Raising a lower bound with T1 and T2 operators, a few at a time: one C–C π bond and one Li–C σ bond of lithium acetylide with its Li–C2–C3 angle at 180°

Lithium acetylide (C₂HLi, SMILES [Li]C#C, with its heavy atoms numbered from the left), with its Li–C2–C3 angle set to 180°. Bond lengths in Å: Li–C2 1.84; C2–C3 1.21. We keep 4 electrons in 4 atom-centred combinations of RHF/6-31G orbitals, and freeze the other 12. They are 1 = sp(Li→C2), 2 = sp(C2→Li), 3 = p(C2), 4 = p(C3).

Let a_p and b_p remove an up and a down electron from orbital p, and E_pq = a_p†a_q + b_p†b_q. Then H = Σ h_pq E_pq + ½ Σ (pq|rs) (E_pq E_rs − δ_qr E_ps) is defined by these rounded integrals, with h_pq = h_qp and (pq|rs) = (qp|rs) = (rs|pq). Any others are set to zero. That can drop small repulsion integrals, apart from their mean field, which we add to h. With that and the rounding, this H is only a model of the active space. Energies are in millihartree.
h11 = −833, h22 = −1768, h33 = −1563, h44 = −1168, h12 = −226, h34 = −149
(11|11) = 235, (11|22) = 284, (11|33) = 267, (11|44) = 198, (22|22) = 704, (22|33) = 577, (22|44) = 292, (33|33) = 627, (33|44) = 345, (44|44) = 603
(12|12) = 10, (13|13) = 10, (14|14) = 2, (23|23) = 76, (24|24) = 5, (34|34) = 7
(11|12) = 19, (22|12) = 22, (22|34) = −24, (33|12) = 17, (33|34) = −17, (44|12) = 9, (44|34) = −16
(13|14) = 3, (13|23) = 11, (13|24) = −2, (14|23) = 3, (23|24) = −11

E₀ is the lowest energy of this finite-basis H for 4 electrons with total spin 0. ⟨H⟩ is linear in the moments γ_pq = ⟨E_pq⟩ and Γ(pq|rs) = ⟨E_pq E_rs⟩ − δ_qr γ_ps, the spin-free one- and two-electron reduced density matrices (RDMs). As H is real, we can take the state to be real, with γ_pq = γ_qp and Γ(pq|rs) = Γ(rs|pq) = Γ(qp|sr). Minimizing ⟨H⟩ over all values of the moments that meet a chosen set of necessary conditions is a semidefinite program, and gives a lower bound (the variational 2-RDM method, or bootstrap).

Our operators are the excitations E_pq, the triplet excitations M_pq = √6 b_p†a_q, the singlet pairs S_pq = b_q a_p + b_p a_q, the triplet pairs T_pq = √6 a_q a_p, the hole pairs S† and T†, and c_p = √2 a_p and c†. The square roots only clear fractions. Averaging a state over all directions of its spin leaves γ and Γ unchanged, so we always do so, for trial states too. Then γ and Γ determine the averages of our operators' products, through ⟨a_p†a_q⟩ = γ_pq/2, ⟨a_p†b_r†b_s a_q⟩ = [2Γ(pq|rs) + Γ(ps|rq)]/6 and ⟨a_p†a_r†a_s a_q⟩ = [Γ(pq|rs) − Γ(ps|rq)]/6, and the same with a and b exchanged.

The N-representability conditions that we impose are:
- Sum rules, two for the number of electrons and one for the total spin: Σ γ_pp = 4, Σ_r Γ(pq|rr) = 3γ_pq and Σ_r Γ(pr|rq) = 0.
- The square O†O has ⟨O†O⟩ ≥ 0 for every real combination O of the operators in a chosen basis, so that their moment matrix ⟨A†B⟩ is positive semidefinite. It has a block for each type of operator, and the constant 1 counts as type E. Complete blocks give the P (S, T), Q (S†, T†) and G (E, M) conditions.

For a cubic operator O, the three-body terms cancel in the anticommutator {O†, O} = O†O + OO†, which we take as its square. So ⟨{O†, O}⟩ ≥ 0 is one more condition on the same moments (Erdahl). Cubic operators in the basis get blocks of their own, with entries ⟨{A†, B}⟩. The blocks Ec and Ma hold the products E_pq c_r (spin 1/2) and M_pq a_r (spin 3/2), and if complete they give the T2 condition. Sc and Ta hold S_pq c_r (spin 1/2) and T_pq a_r (spin 3/2), and give T1. Not all are independent, as S_pq c_r + S_qr c_p + S_rp c_q = 0.

This H is small enough to diagonalize, so we do that first. To make a trial state, we take the main kets of the exact lowest state, and optimize and round their amplitudes. This trial state, which we don't normalize, gives an upper bound. In its kets, pq creates the singlet pair a_p†b_q† + a_q†b_p†, and pp creates a_p†b_p†.
ψ = 200|22 34⟩ + 170|22 44⟩ + 124|22 33⟩ + 118|12 34⟩ + 84|12 33⟩ + 78|12 44⟩ + 44|11 34⟩ + 39|11 33⟩ + 25|11 44⟩ − 16|33 44⟩ + 7|14 23⟩ − 3|11 22⟩
Its energy is U ≈ −4059.614, and its correlation energy, counted from the determinant of its most occupied natural orbitals, is 32. The orbitals hold 0.43, 1.56, 0.95 and 1.05 electrons, each rounded separately. By the gap we mean U minus the lower bound, and by a gain or loss a rise or fall of the lower bound. We also use E₀ to judge our progress and decide when to stop.

We start with every linear and quadratic operator in the basis. The bound is then −4061.202.

At each step we look for single operators or small groups that would rule out the current minimizer, and shortlist them, mainly by cheap estimates that use ψ. We try each candidate by solving again, and keep the one that raises the bound most per operator. Those that we show or work through are picked afterwards: the winner, and a sample that favours large gains and violations. Choices are made before rounding, and ties or very near ties are broken arbitrarily. Gains, losses and computed bounds follow from the rounded gaps, so a very small gain or loss shows as zero. Moments, matrix entries, weights and other diagnostics are each rounded from unrounded values, so they can disagree in the last digits, or show as zero when small. Numbers are computed in floating point unless they are called proved. Proved bounds are rounded outwards, and the windows between them come from the printed numbers, as do percentages. By the minimizer we mean the optimal moments, taken near their analytic centre if they aren't unique.

The dual solution is a certificate: it writes ⟨H⟩ as the bound plus nonnegative terms, such as weighted squares. A term's slack is its value in ψ, so the slacks add up to the gap and show where the bound, or ψ, falls short. In a tight certificate, an operator's square can therefore have a large weight only if the operator nearly annihilates ψ. A certificate's split into squares isn't unique, so squares that we quote in different places can come from different splits. If a square averages to −v at the minimizer, forcing it up to zero should raise the bound by about kv²/2, where k is its stiffness. A new operator often gains more than that, since it allows other squares too. One extra solve gives the stiffness of every square: 1/k = gᵀ(∇²Φ)⁻¹g, where g is the gradient of that average with respect to the independent moments, and Φ = −μ Σ log det is the interior-point solver's barrier, summed over the blocks and scalar inequalities, at the central path's point with μ = gap/200.

Step 1. The gap is 1.588. We try 22 candidates, and show 9.
Terms with most slack, taking at most one from each block: the square of E44 − 0.52 E43 + 0.48 E34 − 0.4 E33 + … with weight 141 has 0.37; the square of M33 + 0.68 M44 − 0.61 M34 − 0.55 M22 + … with weight 17 has 0.31; the square of S11 − 0.83 S12 − 0.68 S34 + 0.57 S33 + … with weight 17 has 0.08.
The off-diagonal moments that lower the minimizer's energy most, relative to ψ, are Γ(23|24) = 0.041 (0.029 in ψ; coefficient −22 in ⟨H⟩, counting every term with this moment), Γ(23|23) = −0.0304 (−0.0271 in ψ; coefficient 76 in ⟨H⟩), Γ(11|12) = 0.140 (0.146 in ψ; coefficient 38 in ⟨H⟩) and Γ(13|23) = −0.020 (−0.010 in ψ; coefficient 22 in ⟨H⟩).
add | lowest eigenvector of the enlarged matrix | eigenvalue −v | eigenvector's square in ψ | k | kv²/2 | gain
M12a4, M21a4, M22a4, M41a2 | 0.8 M41a2 + 0.4 M22a4 + 0.3 M21a4 + 0.2 M12a4 | −0.011 | 0.0022 | 8900 | 0.54 | 0.315
M13a4 | M13a4 | −0.00086 | 0.0076 | 14000 | 0.005 | 0.004
M13a4, M31a4, M41a4, M42a3 | 0.8 M13a4 + 0.4 M42a3 − 0.3 M41a4 + 0.2 M31a4 | −0.019 | 0.0039 | 3300 | 0.60 | 0.511
M22a4, M33a4, M41a2 | 0.8 M41a2 − 0.5 M33a4 + 0.08 M22a4 | −0.0067 | 0.0050 | 10000 | 0.22 | 0.337
M32a3, M41a3, M42a3 | 0.6 M41a3 + 0.6 M32a3 + 0.5 M42a3 | −0.011 | 0.0032 | 3900 | 0.24 | 0.203
S11c2, S24c3, S33c2, S44c1 | 0.8 S11c2 − 0.4 S24c3 − 0.3 S44c1 − 0.2 S33c2 | −0.023 | 0.0055 | 2000 | 0.53 | 0.494
S11c4, S22c3, S24c1, S44c3 | 0.9 S44c3 − 0.3 S24c1 + 0.1 S11c4 − 0.07 S22c3 | −0.015 | 0.0040 | 3200 | 0.36 | 0.431
S11c4, S24c1, S44c3 | S44c3 − 0.2 S24c1 + 0.08 S11c4 | −0.013 | 0.0068 | 3400 | 0.29 | 0.314
S22c4, S44c3 | S44c3 + 0.06 S22c4 | −0.010 | 0.0060 | 6900 | 0.35 | 0.242
We keep M13a4, M31a4, M41a4 and M42a3. To see why M42a3 and M41a4 go together, note that (M42a3)†|12 44⟩ = (M41a4)†|22 34⟩. These kets have amplitudes 78 and 200 in ψ, so they cancel in the adjoint of M42a3 − 0.39 M41a4. Its square averages to 0.31 in ψ, against 0.83 for M42a3 alone. The new certificate has M41a4 in the square of M13a4 + 0.37 M42a3 − 0.25 M41a4 + 0.21 M31a4, with weight 36, and its cross terms with M41a4 supply 3.8 of the coefficient 6 of Γ(13|41) in ⟨H⟩.

Step 2. The gap is 1.077. We try 22 candidates, and show 8.
(a) The minimizer has Γ(11|34) = 0.404 (0.408 in ψ; coefficient 0 in ⟨H⟩). For A = M32a4, B = M41a4 and C = M31a4,
⟨{A†, A}⟩ = 3γ33 − 2Γ(22|33) + Γ(22|44) − Γ(23|32) − Γ(24|42) − 2Γ(33|44) − Γ(34|43) = 1.246
⟨{A†, B}⟩ = −2Γ(12|34) − Γ(14|32) = −1.293, ⟨{B†, B}⟩ = 3γ44 − Γ(11|44) − 2Γ(14|41) − 3Γ(44|44) = 2.017
⟨{A†, C}⟩ = −2Γ(12|33) + Γ(12|44) − Γ(13|32) − Γ(14|42) = 0.052, ⟨{B†, C}⟩ = 3γ34 − 2Γ(11|34) − Γ(13|41) − 3Γ(34|44) = 0.702, ⟨{C†, C}⟩ = 3γ33 − 2Γ(11|33) + Γ(11|44) − Γ(13|31) − Γ(14|41) − 2Γ(33|44) − Γ(34|43) = 0.821
So O = A + 0.9B − 0.86C has ⟨{O†, O}⟩ = −0.017, against 0.012 in ψ.
Adding M32a4 would give the enlarged matrix the lowest eigenvalue −0.011, whose eigenvector's square has stiffness 4100, which suggests a gain of 0.25. It gains 0.294.
(b) The minimizer has Γ(13|13) = −0.002 (−0.007 in ψ; coefficient 10 in ⟨H⟩) and Γ(11|33) = 0.457 (0.452 in ψ). For A = M13a4, B = M31a4, C = M42a4 and D = M41a4,
⟨{A†, A}⟩ = 3γ11 − 2Γ(11|33) − 2Γ(11|44) − Γ(13|31) − Γ(14|41) + Γ(33|44) − Γ(34|43) = 0.0057
⟨{A†, B}⟩ = −3Γ(13|13) = 0.0074, ⟨{B†, B}⟩ = 3γ33 − 2Γ(11|33) + Γ(11|44) − Γ(13|31) − Γ(14|41) − 2Γ(33|44) − Γ(34|43) = 0.8209
⟨{A†, C}⟩ = −Γ(13|24) − 2Γ(14|23) = −0.0523, ⟨{B†, C}⟩ = −2Γ(12|43) − Γ(13|42) = −1.0235, ⟨{C†, C}⟩ = 3γ44 − Γ(22|44) − 2Γ(24|42) − 3Γ(44|44) = 1.914
⟨{A†, D}⟩ = −3Γ(13|14) = −0.0281, ⟨{B†, D}⟩ = 3γ34 − 2Γ(11|34) − Γ(13|41) − 3Γ(34|44) = 0.702, ⟨{C†, D}⟩ = −Γ(12|44) − 2Γ(14|42) = 0.031, ⟨{D†, D}⟩ = 3γ44 − Γ(11|44) − 2Γ(14|41) − 3Γ(44|44) = 2.017
So O = A + 0.54B + 0.32C − 0.18D has ⟨{O†, O}⟩ = −0.0027, against 0.0031 in ψ.
Adding M42a4 would give eigenvalue −0.0024 and stiffness 3700, so we expect 0.011. It gains 0.024.
Gains from other candidates: M32a3 → 0.020; M32a3 and M41a3 → 0.429; M41a3 → 0.035; M41a3 and M42a4 → 0.575; S12c3 and S13c2 → 0.149; S13c2 and S23c1 → 0.149.
We keep M32a4, which takes two electrons from sp(C2→Li) and p(C3) and puts one into p(C2). The new certificate has M32a4 in the square of M32a4 + 0.56 M41a4 − 0.53 M31a4 + 0.5 M42a3 + …, with weight 36.

Step 3. The gap is 0.783. We try 22 candidates, and show 8.
Terms with most slack: the square of M33 − 0.71 M34 + 0.48 M43 − 0.18 M22 + … with weight 49 has 0.22; the square of E22 + 0.85 E33 − 0.77 E21 − 1.64 + … with weight 121 has 0.13.
The minimizer has Γ(12|21) = 0.380 (0.375 in ψ; coefficient 10 in ⟨H⟩) and Γ(33|34) = 0.4339 (0.4369 in ψ; coefficient −34 in ⟨H⟩). For A = M21a2, B = M31a3, C = M32a4 and D = M41a3,
⟨{A†, A}⟩ = 3γ22 − Γ(11|22) − 2Γ(12|21) − 3Γ(22|22) = 0.002
⟨{A†, B}⟩ = −Γ(22|33) − 2Γ(23|32) = 0.0529, ⟨{B†, B}⟩ = 3γ33 − Γ(11|33) − 2Γ(13|31) − 3Γ(33|33) = 1.906
⟨{A†, C}⟩ = Γ(12|34) + 2Γ(14|32) = 0.045, ⟨{B†, C}⟩ = Γ(12|34) − Γ(14|32) = 1.243, ⟨{C†, C}⟩ = 3γ33 − 2Γ(22|33) + Γ(22|44) − Γ(23|32) − Γ(24|42) − 2Γ(33|44) − Γ(34|43) = 1.249
⟨{A†, D}⟩ = −Γ(22|34) − 2Γ(23|42) = −0.006, ⟨{B†, D}⟩ = 3γ34 − 2Γ(11|34) − Γ(13|41) − 3Γ(33|34) = 0.917, ⟨{C†, D}⟩ = 0, ⟨{D†, D}⟩ = 3γ44 + Γ(11|33) − 2Γ(11|44) − Γ(13|31) − Γ(14|41) − 2Γ(33|44) − Γ(34|43) = 1.245
So O = A − 0.8B + 0.7C + 0.6D has ⟨{O†, O}⟩ = −0.019, against 0.0072 in ψ.
Adding M21a2, M31a3 and M41a3 would give eigenvalue −0.012 and stiffness 4300, so we expect 0.31. They gain 0.379, and separately they gain 0.016, 0.016 and 0.030.
Other candidates:
add | eigenvector | −v | in ψ | k | kv²/2 | gain
M11a2 | 0.7 M11a2 + 0.5 M32a4 + 0.4 M42a3 − 0.3 M31a4 + … | −0.0045 | 0.0012 | 3500 | 0.035 | 0.108
M21a2, M41a3 | 0.8 M21a2 + 0.4 M41a3 + 0.3 M31a4 + 0.3 M13a4 + … | −0.0079 | 0.0010 | 8500 | 0.27 | 0.379
M23a4 | 0.8 M23a4 + 0.4 M13a4 − 0.4 M32a4 − 0.2 M41a4 + … | −0.0026 | 0.00025 | 8500 | 0.029 | 0.037
M31a3, M41a3 | 0.7 M31a3 − 0.4 M32a4 − 0.4 M41a3 + 0.3 M41a4 + … | −0.0066 | 0.0010 | 12000 | 0.26 | 0.379
M41a3, M42a4 | 0.6 M41a3 − 0.5 M42a4 − 0.5 M32a4 − 0.3 M13a4 + … | −0.0063 | 0.00005 | 12000 | 0.24 | 0.372
M42a4 | 0.6 M13a4 + 0.6 M32a4 + 0.4 M42a3 + 0.2 M42a4 + … | −0.0027 | 0.00019 | 10000 | 0.036 | 0.084
S14c3, S23c4, S44c2 | 0.7 S14c3 + 0.5 S23c4 + 0.5 S44c2 | −0.0068 | 0.0010 | 6700 | 0.15 | 0.125
We keep M21a2 and M41a3. The new certificate has M41a3 in the square of M21a2 + 0.66 M32a4 + 0.51 M41a4 + 0.31 M41a3 + …, with weight 65, and its cross terms with M41a3 supply −40 of the coefficient −48 of Γ(22|34) in ⟨H⟩.

Step 4. The gap is 0.404. We try 22 candidates, and show 6.
Slack in each block or other part of the certificate, leaving out any that rounds to zero: E 0.169, M 0.167, S 0.025, S† 0.030, T 0.001, T† 0.001, Ma 0.011.
Terms with most slack: the square of E22 − 0.8 E21 + 0.65 E33 − 1.46 + … with weight 151 has 0.13; the square of M24 + 0.56 M14 − 0.51 M23 + 0.4 M31 + … with weight 28 has 0.09; the square of S22† + 0.62 S12† + 0.18 S33† − 0.15 S44† + … with weight 74 has 0.028.
The minimizer has Γ(23|23) = −0.0293 (−0.0271 in ψ; coefficient 76 in ⟨H⟩). For A = M23a4, B = M32a4 and C = M42a3,
⟨{A†, A}⟩ = 3γ22 − 2Γ(22|33) − 2Γ(22|44) − Γ(23|32) − Γ(24|42) + Γ(33|44) − Γ(34|43) = 0.0042
⟨{A†, B}⟩ = −3Γ(23|23) = 0.0879, ⟨{B†, B}⟩ = 3γ33 − 2Γ(22|33) + Γ(22|44) − Γ(23|32) − Γ(24|42) − 2Γ(33|44) − Γ(34|43) = 1.249
⟨{A†, C}⟩ = 3Γ(24|24) = −0.0635, ⟨{B†, C}⟩ = −3Γ(34|34) = −1.006, ⟨{C†, C}⟩ = 3γ44 + Γ(22|33) − 2Γ(22|44) − Γ(23|32) − Γ(24|42) − 2Γ(33|44) − Γ(34|43) = 0.831
So O = A − 0.3B − 0.3C has ⟨{O†, O}⟩ = −0.0043, against 0.00037 in ψ.
Adding M23a4 would give eigenvalue −0.0048 and stiffness 8000, so we expect 0.092. It gains 0.108.
Other candidates:
add | eigenvector | −v | in ψ | k | kv²/2 | gain
M11a4, M21a3, M41a2 | M41a2 + 0.09 M21a3 + 0.07 M11a4 | −0.0027 | 0.0025 | 12000 | 0.044 | 0.044
M21a3, M31a2, M41a2 | 0.9 M41a2 − 0.4 M31a2 + 0.06 M21a3 | −0.0022 | 0.0014 | 17000 | 0.041 | 0.043
M32a3 | 0.7 M41a3 + 0.4 M32a3 + 0.4 M21a2 − 0.3 M13a4 + … | −0.0022 | 0.00004 | 19000 | 0.046 | 0.073
M42a4 | 0.6 M41a3 + 0.5 M21a2 − 0.5 M42a4 − 0.4 M13a4 + … | −0.0015 | 0.00004 | 17000 | 0.019 | 0.065
S12c3, S13c2 | 0.9 S13c2 + 0.5 S12c3 | −0.0010 | 0.00056 | 88000 | 0.044 | 0.039
We keep M23a4, which takes two electrons from p(C2) and p(C3) and puts one into sp(C2→Li).

Step 5. The gap is 0.296. We try 18 candidates, and show 7.
(a) The minimizer has Γ(13|31) = −0.2058 (−0.2023 in ψ; coefficient 10 in ⟨H⟩). For A = S13c2, B = S12c3 and C = S44c3,
⟨{A†, A}⟩ = 4 − 2γ11 − 2γ22 − 2γ33 + Γ(11|22) + 2Γ(11|33) + 2Γ(13|31) + Γ(22|33) = 0.4210
⟨{A†, B}⟩ = −2 + γ11 + γ22 + γ33 − Γ(11|22) − Γ(11|33) − Γ(12|21) − Γ(13|31) + Γ(23|32) = −0.7989, ⟨{B†, B}⟩ = 4 − 2γ11 − 2γ22 − 2γ33 + 2Γ(11|22) + Γ(11|33) + 2Γ(12|21) + Γ(22|33) = 1.5133
⟨{A†, C}⟩ = −2Γ(14|24) = 0.0209, ⟨{B†, C}⟩ = 4Γ(14|24) = −0.0418, ⟨{C†, C}⟩ = 8 − 4γ33 − 8γ44 + 4Γ(33|44) + 4Γ(44|44) = 0.007
So O = A + 0.53B + 0.2C has ⟨{O†, O}⟩ = −0.0010, against 0.00060 in ψ.
Adding S12c3, S13c2 and S44c3 would give eigenvalue −0.00075 and stiffness 99000, so we expect 0.028. They gain 0.031, though none of them helps alone.
(b) The minimizer has Γ(14|41) = −0.2283 (−0.2304 in ψ; coefficient 2 in ⟨H⟩). For A = M41a3, B = M32a3, C = M42a3 and D = M31a4,
⟨{A†, A}⟩ = 3γ44 + Γ(11|33) − 2Γ(11|44) − Γ(13|31) − Γ(14|41) − 2Γ(33|44) − Γ(34|43) = 1.2459
⟨{A†, B}⟩ = −2Γ(12|34) − Γ(14|32) = −1.2854, ⟨{B†, B}⟩ = 3γ33 − Γ(22|33) − 2Γ(23|32) − 3Γ(33|33) = 1.9956
⟨{A†, C}⟩ = Γ(12|33) − 2Γ(12|44) − Γ(13|32) − Γ(14|42) = −0.0423, ⟨{B†, C}⟩ = 3γ34 − 2Γ(22|34) − Γ(23|42) − 3Γ(33|34) = −0.6990, ⟨{C†, C}⟩ = 3γ44 + Γ(22|33) − 2Γ(22|44) − Γ(23|32) − Γ(24|42) − 2Γ(33|44) − Γ(34|43) = 0.8318
⟨{A†, D}⟩ = −3Γ(34|34) = −1.0063, ⟨{B†, D}⟩ = Γ(12|43) − Γ(13|42) = 1.0529, ⟨{C†, D}⟩ = 0, ⟨{D†, D}⟩ = 3γ33 − 2Γ(11|33) + Γ(11|44) − Γ(13|31) − Γ(14|41) − 2Γ(33|44) − Γ(34|43) = 0.834
So O = A + 0.63B + 0.6C + 0.4D has ⟨{O†, O}⟩ = −0.0023, against 0.00087 in ψ.
Adding M32a3 would give eigenvalue −0.0024 and stiffness 11000, so we expect 0.032. It gains 0.073.
Gains from other candidates: M11a2 → 0.016; M11a4 and M33a4 → 0.019; M42a4 → 0.044; S11c4, S12c3 and S13c2 → 0.029; S13c2 and S23c1 → 0.019.
We keep M32a3, which takes two electrons from sp(C2→Li) and p(C2) and puts one into p(C2).

Step 6. The gap is 0.223. We try 19 candidates, and show 6.
Slack by part: E 0.121, M 0.039, S 0.006, S† 0.049, Ma 0.008.
Terms with most slack: the square of E22 + 0.82 E33 − 0.76 E21 − 1.94 + … with weight 167 has 0.07; the square of S23† + 0.66 S24† + 0.51 S13† + 0.45 S14† with weight 55 has 0.039.
(a) The minimizer has Γ(12|21) = 0.3771 (0.3751 in ψ; coefficient 10 in ⟨H⟩) and Γ(11|22) = 0.3788 (0.3768 in ψ). For A = M11a2, B = M31a4, C = M32a3 and D = M41a4,
⟨{A†, A}⟩ = 3γ11 − 3Γ(11|11) − Γ(11|22) − 2Γ(12|21) = 0.00193
⟨{A†, B}⟩ = −Γ(12|43) − 2Γ(13|42) = 0.0280, ⟨{B†, B}⟩ = 3γ33 − 2Γ(11|33) + Γ(11|44) − Γ(13|31) − Γ(14|41) − 2Γ(33|44) − Γ(34|43) = 0.834
⟨{A†, C}⟩ = Γ(11|33) + 2Γ(13|31) = 0.0444, ⟨{B†, C}⟩ = Γ(12|43) − Γ(13|42) = 1.054, ⟨{C†, C}⟩ = 3γ33 − Γ(22|33) − 2Γ(23|32) − 3Γ(33|33) = 1.997
⟨{A†, D}⟩ = −Γ(12|44) − 2Γ(14|42) = 0.0301, ⟨{B†, D}⟩ = 3γ34 − 2Γ(11|34) − Γ(13|41) − 3Γ(34|44) = 0.699, ⟨{C†, D}⟩ = 0, ⟨{D†, D}⟩ = 3γ44 − Γ(11|44) − 2Γ(14|41) − 3Γ(44|44) = 1.999
So O = A + 0.17B − 0.11C − 0.08D has ⟨{O†, O}⟩ = −0.00051, against 0.00013 in ψ.
Adding M11a2 would give eigenvalue −0.00085 and stiffness 66000, so we expect 0.024. It gains 0.037.
(b) The minimizer has Γ(13|31) = −0.2046 (−0.2023 in ψ; coefficient 10 in ⟨H⟩). For A = S23c1 and B = S13c2,
⟨{A†, A}⟩ = 4 − 2γ11 − 2γ22 − 2γ33 + Γ(11|22) + Γ(11|33) + 2Γ(22|33) + 2Γ(23|32) = 0.33515
⟨{A†, B}⟩ = −2 + γ11 + γ22 + γ33 − Γ(11|33) + Γ(12|21) − Γ(13|31) − Γ(22|33) − Γ(23|32) = 0.37673, ⟨{B†, B}⟩ = 4 − 2γ11 − 2γ22 − 2γ33 + Γ(11|22) + 2Γ(11|33) + 2Γ(13|31) + Γ(22|33) = 0.4226
So O = A − 0.9B has ⟨{O†, O}⟩ = −0.00066, against 0.0026 in ψ.
Adding S13c2 and S23c1 would give eigenvalue −0.00039 and stiffness 24000, so we expect 0.002. They gain 0.002, though neither helps alone.
(c) The minimizer has Γ(13|31) = −0.2046 (−0.2023 in ψ; coefficient 10 in ⟨H⟩). For A = S13c2 and B = S12c3,
⟨{A†, A}⟩ = 4 − 2γ11 − 2γ22 − 2γ33 + Γ(11|22) + 2Γ(11|33) + 2Γ(13|31) + Γ(22|33) = 0.42258
⟨{A†, B}⟩ = −2 + γ11 + γ22 + γ33 − Γ(11|22) − Γ(11|33) − Γ(12|21) − Γ(13|31) + Γ(23|32) = −0.79932, ⟨{B†, B}⟩ = 4 − 2γ11 − 2γ22 − 2γ33 + 2Γ(11|22) + Γ(11|33) + 2Γ(12|21) + Γ(22|33) = 1.51120
So O = A + 0.53B has ⟨{O†, O}⟩ = −0.00020, against 0.00070 in ψ.
Adding S12c3 and S13c2 would give eigenvalue −0.00015 and stiffness 150000, so we expect 0.002. They gain 0.002, though neither helps alone.
Gains from other candidates: M42a4 → 0.037; S12c3, S13c2 and S44c3 → 0.008; S13c4, S14c3 and S22c1 → 0.002.
We keep M11a2, which takes two electrons from sp(Li→C2) and sp(C2→Li) and puts one into sp(Li→C2).

Step 7. The gap is 0.186. We try 4 candidates.
Gains from some candidates: M12a4, M21a3, M21a4, M33a4 and M41a2 → 0.014; M12a4, M21a3, M21a4 and M41a2 → 0.008; S11c3, S22c3, S22c4 and S44c3 → 0.008; S11c4, S22c3, S22c4, S23c1 and S44c3 → 0.013.
A larger group can help where its members can't. So when progress is slow, we may also add many of a block's operators at once, and repeatedly drop those that the certificate needs least. Of the groups along the way that are small enough for one step (never over 14) and keep over 15% of the gain that the pruning starts with, we take the one that gains most per operator. Blocks that are hardly violated or lack fewer than four operators are left out. A dash means that the operators added gain too little to be worth pruning, or that pruning left no such group.
block | lowest eigenvalue if complete | missing operators | gain from all | group left by pruning | its gain | per operator
Ec | −0.0030 | 64 | 0.177 | – | – | –
Ma | −0.0011 | 14 | 0.019 | M21a3, M21a4, M22a4, M33a4, M41a2 | 0.014 | 0.0028
Sc | −0.0012 | 24 | 0.019 | S11c4, S22c3, S22c4, S23c1, S44c3 | 0.013 | 0.0026
We keep M12a4, M21a3, M21a4, M33a4 and M41a2.

With 15 operators added, the bound is −4059.786 and the gap is 0.172. We stop here, after trying two more steps and undoing them, because they gain little per operator. The first one's best candidate, M11a4, would gain only 0.001. In that step we also tried adding many operators at once and pruning them. Along the way we also measured E11c4, E12c4, E13c1, E14c1, E24c2, E31c1, E34c3, E41c1, E42c1, E42c2, E43c3, E43c4, E44c3 and E44c4 together, which would have gained 0.021. That is more per operator than that candidate, but we passed them over for gaining too little in all.

To judge what completing one block would gain, we can add up kv²/2 over the negative eigenvectors that it would have at the last minimizer:
block | lowest eigenvalue | Σ kv²/2 | gain
Ec | −0.0031 | 0.18 | 0.163
Ma | −0.00011 | 0.001 | 0.005
Sc | −0.00011 | 0.001 | 0.005
Ta | 0 | 0 | 0.000
Completing every cubic block would leave a gap of 0.009.

The sum-of-squares certificate for the conditions that we chose, rounded to rational numbers and verified in exact arithmetic, proves E₀ ≥ −4059.786. These are some of its main squares:
weight | operator | slack
171 | E22 + 0.89 E33 − 0.76 E21 − 2.13 + … | 0.059
52 | S22† + 0.69 S34† + 0.66 S12† + 0.6 S33† + … | 0.010
87 | M21a2 + 0.71 M11a2 + 0.22 M32a4 − 0.22 M13a4 + … | 0.002
41 | M13a4 + 0.68 M32a4 + 0.43 M11a2 + 0.39 M42a3 + … | 0.0003
36 | M41a2 + 0.49 M33a4 + 0.19 M21a4 + 0.18 M21a3 + … | 0.0004
33 | M41a3 − 0.73 M23a4 + 0.63 M32a3 + 0.57 M42a3 + … | 0.001
The operator E22 − 1.9 E21 takes an electron from the antibonding combination of sp(C2→Li) and sp(Li→C2), φ2 − 1.9φ1 (where φ_p is orbital p), which holds only 0.012 electrons. So its square averages to only 0.074 in ψ, against 2.8 for E22 alone.
The operator S22† + 0.5 S12† puts an electron into the bonding combination of sp(C2→Li) and sp(Li→C2), φ2 + 0.5φ1, which already holds 1.99 electrons. So its square averages to only 0.016 in ψ, against 0.12 for S22† alone.
Note that M42a3|22 33⟩ = −M32a4|22 44⟩. These kets have amplitudes 124 and 170 in ψ, so they cancel in M42a3 + 0.73 M32a4. Its square averages to 0.029 in ψ, against 0.83 for M42a3 alone.

With the trial state, we have proved −4059.786 ≤ E₀ ≤ −4059.613, a window of 0.173, or 0.54% of ψ's correlation energy. Our earlier diagonalization gave E₀ ≈ −4059.622, so the lower bound is off by 0.164 and the upper by 0.009.